Two unequal rooms joined by one door

The hard box 0 < x < 5, 0 < y < 3 has a thin hard wall at x = 3, open for 1 < y < 2. Bound the lowest levels of the continuum −∇².

Bounds, including those on the lowest level's shift, are rounded outwards (lower ones down, upper ones up). Gaps, percentages and the shift come from the printed numbers.

Without the wall, the first levels are 34π²/225 = 1.491 and 61π²/225 = 2.676. With the door shut, the first is 2π²/9 = 2.19325. At energy E, the mode sin qy with q = mπ/3 has κ = √(q² − E), and with unit value at the wall and zero at both ends, its slope drops there by D = κ(coth 3κ + coth 2κ).

Weinstein's method lowers the levels by relaxing ψ = 0 on the wall to the single condition ∫gψ dy = 0. Take g = 1 on (0, 0.75), 4 on (0.75, 1), 4 on (2, 2.25) and 1 on (2.25, 3), so that G = ∫g sin qy dy = [1 + 3 cos(3q/4) − 4 cos(q) + 4 cos(2q) − 3 cos(9q/4) − cos(3q)]/q. At E = 2.04:

m | κ | D | G | G²/D ≤
1 | 0.97128i | −4.569 | 2.1416 | −1.003
3 | 2.798 | 5.596 | 1.833 | 0.601
5 | 5.037 | 10.07 | −1.192 | 0.142
7 | 7.190 | 14.38 | 0.306 | 0.007
9 | 9.316 | 18.63 | 1.511 | 0.123
11 | 11.43 | 22.86 | −0.542 | 0.013
13 | 13.54 | 27.08 | −0.459 | 0.008
15 | 15.643 | 31.29 | 0.907 | 0.027
17 | 17.745 | 35.49 | 0.126 | 0.001
19 | 19.845 | 39.69 | −0.314 | 0.003

The modes that the table skips have G = 0. The later terms add at most 0.011, for a total of at most −0.067. A negative total means that the constraint removes the one level below E, so λ₁ ≥ 2.04. From above, let ψ solve −∇²ψ = Eψ in each room. Across the door it is piecewise linear, with 0 at the ends and 1 at 1.5. Its transform is F = [−2 sin(q) + 4 sin(3q/2) − 2 sin(2q)]/q². At E = 2.11:

m | κ | D | F | F²D ≤
1 | 1.006666i | −8.715 | 0.4887 | −2.081
3 | 2.7856 | 5.571 | −0.4053 | 0.916
5 | 5.030 | 10.06 | 0.2723 | 0.746
7 | 7.185 | 14.37 | −0.139 | 0.278
9 | 9.312 | 18.62 | 0.045 | 0.038
11 | 11.427 | 22.85 | −0.004 | 0.001
13 | 13.536 | 27.07 | 0.003 | 0.001
15 | 15.64 | 31.28 | −0.016 | 0.009
17 | 17.743 | 35.49 | 0.0236 | 0.020
19 | 19.844 | 39.69 | −0.019 | 0.015

The modes that the table skips have F = 0. The later terms add at most 0.021, for a total of at most −0.036. This has the sign of ∫|∇ψ|² − Eψ², so λ₁ ≤ 2.11. With several functions of each kind the sums become matrices, whose negative eigenvalues count the levels. The first row below starts afresh, with a constant g on each piece of wall and a single hat function in each door, and later rows subdivide these, most finely near the wall's tips.

functions g, ψ | λ₁ | λ₂ | λ₃ | λ₄ | λ₁'s gap/shift | time
2, 1 | 1.97 to 2.11 | 3.02 to 3.31 | 4.91 to 5.19 | 5.450 to 5.484 | 115% | 0.1 s
6, 3 | 2.053 to 2.089 | 3.170 to 3.250 | 5.053 to 5.130 | 5.467 to 5.475 | 29% | 0.1 s
12, 7 | 2.0664 to 2.0752 | 3.199 to 3.220 | 5.082 to 5.102 | 5.469 to 5.472 | 7.2% | 0.2 s
26, 17 | 2.07044 to 2.07110 | 3.208 to 3.211 | 5.090 to 5.093 | 5.470 to 5.471 | 0.54% | 0.3 s

The shift of λ₁ from the shut room is 0.1221 to 0.1229, and the table divides by the first. That is 17% of what removing the wall would give, with 33% of it open.